Sharing the kinetic energy among the terms of the potential ln r + 4r + r^(3/2)

In the continuum in three dimensions, H = −∇² + V(r) (ħ = 1, mass ½), with V(r) = ln r + 4r + r^(3/2). Bound the lowest level E for ℓ = 0, ℓ = 4 and ℓ = 6 by splitting H into three one-term problems. Errors, in brackets, are relative to the kinetic energy.

Bounds are rounded outwards (lower ones down, upper ones up), and the scaled levels ε are rounded down. Errors come from the printed numbers.

Give each term a share x of T = −∇². The lowest level of a sum is at least the sum of the lowest levels, which by scaling are [ε − ½ ln(1/x)] for ln r, 4^(2/3) x^(1/3) ε for 4r and x^(3/7) ε for r^(3/2). Each ε is the level for coefficients of unit size. It depends on λ, where the centrifugal term is (λ² − ¼)/r². Validated node counts bound ε from below. The best shares make ⟨T⟩ equal in the pieces' own ground states. Next, λ²/r² can have its own shares y, so that a piece's kinetic part is proportional to x(−d²/dr² − 1/(4r²)) + yλ²/r², and its own λ is λ√(y/x). The best y make the pieces agree on ⟨1/r²⟩ too. Moments are uncertified, as is a piece's slack, which is its energy in the true state minus its lowest level. Errors are measured from the middle of the true level's interval.

For ℓ = 0, λ = 0.5, and the true level has 6.581497 < E < 6.581498, ⟨T⟩ ≈ 2.76 and ⟨1/r²⟩ ≈ 4.04. With ε = 1.04433, 2.3381 and 2.70809, equal shares give 0.495 + 4.085 + 1.691, or E ≥ 6.27 (11%), and ⟨T⟩ ≈ 1.50, 4.09 and 2.17. Shares 0.181, 0.6 and 0.219 give 0.1897 + 4.9692 + 1.4125, or E ≥ 6.571 (0.38%), with ⟨T⟩ ≈ 2.76, 2.76 and 2.76, and ⟨1/r²⟩ ≈ 4.49, 3.98 and 3.82. With both kinds of share:
term | x | y | own λ | ε | level | ⟨1/r²⟩ | share of slack
ln r | 0.16 | 0.221 | 0.58763 | 1.11319 | 0.19690 | 4.04 | 72%
4r | 0.61 | 0.583 | 0.48881 | 2.3255 | 4.96973 | 4.04 | 2%
r^(3/2) | 0.23 | 0.196 | 0.46157 | 2.64632 | 1.40960 | 4.04 | 26%
This sums to E ≥ 6.5762 (0.19%), so y removes 50% of the error. The radial function exp(−½(r/b)²) has ⟨H⟩ ≈ 1.5/b² + 0.018245 + ln b + 4.513517b + 1.27846b^(3/2). At b = 0.736 that is 2.7691 − 0.2883 + 3.3219 + 0.8072, so E ≤ 6.610 (1.0%). The radial function exp(−½(r/b)^1.7) has ⟨H⟩ ≈ 1.10987798/b² + 0.1521464 + ln b + 5.2261946b + 1.6063251b^(3/2). At b = 0.634 that is 2.7611927 − 0.3035599 + 3.3134074 + 0.8109001, so E ≤ 6.58195 (0.016%).

For ℓ = 4, λ = 4.5, and the true level has 18.742012 < E < 18.742013, ⟨T⟩ ≈ 6.85 and ⟨1/r²⟩ ≈ 0.283. With ε = 2.49711, 5.79442 and 8.45069, equal shares give 1.948 + 10.124 + 5.277, or E ≥ 17.34 (20%), and ⟨T⟩ ≈ 1.50, 10.1 and 6.79. Shares 0.073, 0.599 and 0.328 give 1.18846 + 12.30813 + 5.24094, or E ≥ 18.7375 (0.066%), with ⟨T⟩ ≈ 6.85, 6.85 and 6.85, and ⟨1/r²⟩ ≈ 0.292, 0.283 and 0.280. With both kinds of share:
term | x | y | own λ | ε | level | ⟨1/r²⟩
ln r | 0.05 | 0.0775 | 5.6025 | 2.68899 | 1.191124 | 0.283
4r | 0.59 | 0.6015 | 4.5436 | 5.82576 | 12.312415 | 0.283
r^(3/2) | 0.36 | 0.321 | 4.2493 | 8.11563 | 5.238008 | 0.283
This sums to E ≥ 18.74154 (0.0069%), so y removes 90% of the error. The radial function r⁴ exp(−½(r/b)^1.8) has ⟨H⟩ ≈ 4.0162874/b² + 0.958925 + ln b + 10.7165712b + 4.469484b^(3/2). At b = 0.766 that is 6.844902 + 0.692352 + 8.208894 + 2.996405, so E ≤ 18.74256 (0.0080%).

For ℓ = 6, λ = 6.5, and the true level has 23.590999 < E < 23.591000, ⟨T⟩ ≈ 8.57 and ⟨1/r²⟩ ≈ 0.179. With ε = 2.82191, 7.1559 and 11.0528, equal shares give 2.273 + 12.503 + 6.902, or E ≥ 21.67 (22%), and ⟨T⟩ ≈ 1.50, 12.5 and 8.87. Shares 0.0583, 0.5877 and 0.354 give 1.40083 + 15.10391 + 7.08252, or E ≥ 23.5872 (0.044%), with ⟨T⟩ ≈ 8.58, 8.57 and 8.57, and ⟨1/r²⟩ ≈ 0.183, 0.179 and 0.177. With both kinds of share:
term | x | y | own λ | ε | level | ⟨1/r²⟩
ln r | 0.039 | 0.061 | 8.1292 | 3.02561 | 1.403513 | 0.178
4r | 0.571 | 0.59 | 6.6073 | 7.22516 | 15.104262 | 0.178
r^(3/2) | 0.39 | 0.349 | 6.1488 | 10.604 | 7.082910 | 0.179
This sums to E ≥ 23.59068 (0.0037%), so y removes 92% of the error. The radial function r⁶ exp(−½(r/b)^1.8) has ⟨H⟩ ≈ 5.3022176/b² + 1.143925 + ln b + 12.8000018b + 5.8046923b^(3/2). At b = 0.787 that is 8.560676 + 0.904398 + 10.073601 + 4.052671, so E ≤ 23.59135 (0.0041%).